A one-dimensional cluster A₂BC with contact forces

The real line holds two bosons A of mass 5, one particle B of mass 1 and a fixed centre C. H = Σpᵢ²/2mᵢ + Σgᵢⱼδ(xᵢ − xⱼ) over six pairs (ħ = 1), where g(AA) = 2, g(AB) = −4, g(AC) = −1 and g(BC) = −1. Is A₂BC stable, and where is the bottom E of its spectrum?

Decimal bounds, including those on the margin of stability, are rounded outwards (lower ones down, upper ones up). Percentages come from the printed bounds.

A pair of reduced mass μ has the cusp exp(−κ|x|), with κ = −μg: κ(AA) = −2 × 5/2 = −5, κ(AB) = 4 × 5/6 = 10/3, κ(AC) = 1 × 5 = 5 and κ(BC) = 1 × 1 = 1. So AB is bound at −½ × 10/3 × 4 = −20/3, AC is bound at −½ × 5 × 1 = −5/2 and BC is bound at −½ × 1 × 1 = −1/2.

Share each particle's kinetic energy equally among its attractive pairs (two for A, three for B), which then have reduced masses μ(AB) = 30/13, μ(AC) = 10 and μ(BC) = 3. Dropping the AA repulsion leaves E ≥ −Σμg²/2 = −1259/26 ≥ −48.4231.

Barta: E is at least the least Hψ/ψ of any positive ψ. The product ψ of the six cusps cancels every δ, and decays in each gap at the rate a = Σκ of the pairs spanning it. With vᵢ = −∂ᵢ ln ψ/mᵢ, the six orderings up to reflection have
ordering | a | v | Hψ/ψ = −Σ½mv² | probability, rounded to sum to 1
AABC | 10/3, 50/3, 11 | −2/3, −8/3, 17/3, 0 | −10/9 − 160/9 − 289/18 = −629/18 | 0.0382
AACB | 10/3, 50/3, 23/3 | −2/3, −8/3, 0, 23/3 | −10/9 − 160/9 − 529/18 = −869/18 | 0.0549
ABAC | 10/3, 13/3, 11 | −2/3, −1, −4/3, 0 | −10/9 − 1/2 − 40/9 = −109/18 | 0.1470
ABCA | 10/3, 13/3, 10/3 | −2/3, −1, 0, 2/3 | −10/9 − 1/2 − 10/9 = −49/18 | 0.4851
ACAB | 10/3, 13/3, 23/3 | −2/3, 0, −2/3, 23/3 | −10/9 − 10/9 − 529/18 = −569/18 | 0.2109
BAAC | 23/3, 13/3, 11 | −23/3, 2/3, −4/3, 0 | −529/18 − 10/9 − 40/9 = −629/18 | 0.0639
The least value, in AACB, proves E ≥ −869/18 ≥ −48.2778. The probabilities go as 1/Πa, and averaging with their unrounded values gives E ≤ −15.0945.

The v need not be a gradient. Squaring ∂ᵢ + mᵢvᵢ proves E ≥ −max Σ½mv² whenever the separation speeds of two neighbours, before and after their exchange, add up to at least −2g: −4 for AA, 8 for AB, 2 for AC and 2 for BC. The centre C keeps v = 0. The optimum rounds to this, with v reversed and negated in mirror images.
ordering | v | Σ½mv²
AABC | −0.63, −2.63, 3.42, 0 | 24.1327
AACB | 0, −1.94, 0, 5.42 | 24.0972
ABAC | −2.96, −2.08, −0.13, 0 | 24.10945
ABCA | −2.44, −1, 0, 1.87 | 24.12625
ACAB | −0.94, 0, 0.06, 6.62 | 24.1302
BAAC | −6.18, 0.94, −1.06, 0 | 24.1142
In ACAB, for instance, AC has 0.94 + 1.06 = 2 with CAAB, CA has 0.06 + 1.94 = 2 with AACB and AB has 6.56 + 1.44 = 8 with ACBA. Hence E ≥ −24.1327.

For an upper bound, let the rate in a gap depend freely on the two groups that it separates: a = 7 for A–ABC, 6.5 for B–A₂C, 12.8 for C–A₂B, 17 for A₂–BC and 8 for AB–AC.
ordering | probability | v | Σ½mv² | contacts Σga
AABC | 0.0647 | −1.4, −2, 4.2, 0 | 23.72 | 14 − 68 − 12.8 = −66.8
AACB | 0.1274 | −1.4, −2, 0, 6.5 | 36.03 | 14 − 17 − 6.5 = −9.5
ABAC | 0.1375 | −1.4, −1, −0.96, 0 | 7.704 | −28 − 32 − 12.8 = −72.8
ABCA | 0.2515 | −1.4, −1, 0, 1.4 | 10.30 | −28 − 8 − 7 = −43
ACAB | 0.2708 | −1.4, 0, 0.3, 6.5 | 26.25 | −7 − 8 − 26 = −41
BAAC | 0.1481 | −6.5, −0.3, −0.96, 0 | 23.65 | −26 + 16 − 12.8 = −22.8
The unrounded entries give E ≤ −20.4495, and sums of 3, 8 and 24 such functions, with identical particles told apart and then symmetrized, give −20.8991, −21.1512 and −21.2536 (1.4 s).

Against E ≤ −21.2536, relative gaps are 128% for shared kinetic energy, 127% for Barta and 13% for the unrounded v, whose bound is −24.1184 (20 ms). Dropping the AA repulsion lowers that to −28.733. Uncertified, the optimum's multipliers (and the trial state) give probability 0.283 (0.288) to ACAB, 0.153 (0.223) to ABCA and 0.201 (0.149) to AACB, the trial state's three likeliest orderings, while ⟨δ⟩ is 0.56 (2.22) for AA, 4.46 (3.97) for AB, 4.72 (5.64) for AC and 4.21 (3.77) for BC.

The same bound on the fragments gives thresholds of at least −16.0577 for C + A₂B, at least −12.1419 for A + ABC, −55/6 for AB + AC, at least −3.4315 for B + A₂C and −1/2 for A₂ + BC. So A₂BC is stable, by at least 5.1959, or about 24% of |E|.